Three bosons in a double well, in one dimension

Three bosons (ħ = m = 1) move in the continuum on the whole line, in the potential v(x) = −4 exp(−(x + 1.25)²/0.5625) − 5 exp(−(x − 1.25)²/0.5625). They have the softened dipolar repulsion w(r) = 2/(r² + 1)^(3/2). E is the lowest level, and E′ the second level.

Bounds, including those on v, orbital energies and Onsager's cost, are rounded outwards (lower ones down, upper ones up). Gaps and the percentage recovered come from the printed numbers.

Cutting the line at ±7 with Neumann conditions can only lower E, and v ≥ −0.001 outside. With one, two or three particles out there, their repulsion dropped and the rest bounded as below, the energy is at least −5.563 − 0.001 = −5.564, −3.234 − 2 × 0.001 = −3.236 or −3 × 0.001 = −0.003. So a lower bound for |x| < 7 holds on the whole line, up to −5.564.

Inside the cuts, orbitals 1 to 7 have energies of at least −3.234, −2.454, −0.626, −0.078, 0.051, 0.099, 0.416. Dropping w gives E ≥ −3 × 3.234 = −9.702.

Onsager: w is positive definite, so the three particles with countercharges 0.9 and 1.4 at −1.25 and 1.25 have energy ≥ 0, self-terms included. In place of their repulsion, v gains 0.9w(|x + 1.25|) + 1.4w(|x − 1.25|), at a cost of ½(3 + 0.9² + 1.4²)w(0) + 1.26w(2.5) ≤ 5.900. The new levels inside the cuts give E ≥ −3 × 0.929 − 5.900 = −8.687, recovering 41% of w's effect (about 2.47).

A preliminary trial state gives E ≤ −7.23. Bazley's inequality w ≥ P[P(w + c)⁻¹P]⁻¹P − c holds for any projection P and shift c > 0. If P keeps the orbital products with energy under the cutoff −7.23 + 3c, all others stay at or above −7.23, and a finite matrix gives the bound. Projected singly, the pairs in the orbitals (1,1,1), even or odd under exchange, would trade means for harmonic means:
pair | number | ⟨w⟩ | 1/⟨1/(w + 0.3)⟩ − 0.3
(1,1) even | 3 | 1.462 | 1.252
First order is about −9.702 + 3 × 1.462 ≈ −5.316. The cutoff −6.33 keeps eight states and gives −7.396. The best trial state's main configurations in the first eight orbitals have these uncertified weights.
orbitals | energy | in that matrix's lowest state | in the best trial state (hard-wall orbitals)
(1,1,2) | −2 × 3.234 − 2.454 = −8.922 | 0.9673 | 0.9573
(1,1,1) | −3 × 3.234 = −9.702 | 0.0269 | 0.0253
(1,1,3) | −2 × 3.234 − 0.626 = −7.094 | 0.0046 | 0.0049
(1,2,7) | −3.234 − 2.454 + 0.416 = −5.272 | left out | 0.0016
(2,3,3) | −2.454 − 2 × 0.626 = −3.706 | left out | 0.0015
(1,2,4) | −3.234 − 2.454 − 0.078 = −5.766 | left out | 0.0013
all others | – | 0.0012 | 0.0081

Rayleigh–Ritz with walls at ±7 gives upper bounds, and gaps are relative to w's effect, 2.47.
c | cutoff | Neumann states | lower | upper | gap | time
0.3 | −6.33 | 8 | −7.40 | −7.18 | 8.9% | 40 ms
1 | −4.23 | 28 | −7.291 | −7.210 | 3.3% | 50 ms
2 | −1.23 | 110 | −7.247 | −7.230 | 0.69% | 60 ms
3 | 1.77 | 305 | −7.2383 | −7.2331 | 0.21% | 90 ms
5 | 7.77 | 946 | −7.23531 | −7.23450 | 0.033% | 0.57 s
So −7.23531 ≤ E ≤ −7.23450. Removing particles in turn leaves two particles in [−5.56268, −5.56267], costing 1.67182 to 1.67264, then one particle in [−3.23388, −3.23387], costing 2.32879 to 2.32881.

The same method encloses the other state.
state | bound without w (inside the cuts) | main orbitals and weight | lower | upper | minus E
second level | −8.922 | (1,2,2), 97% | −6.48633 | −6.48566 | [0.74817, 0.74965]

Other repulsions give:
w | E | E′ − E
0.2/(r² + 1)^(3/2) | [−9.26702, −9.26695] | [0.52669, 0.52693]
0.5/(r² + 1)^(3/2) | [−8.6528, −8.6512] | [0.2084, 0.2112]
1/(r² + 1)^(3/2) | [−8.0824, −8.0801] | [0.5545, 0.5612]
3/(r² + 1)^(3/2) | [−6.4363, −6.4298] | [0.7018, 0.7135]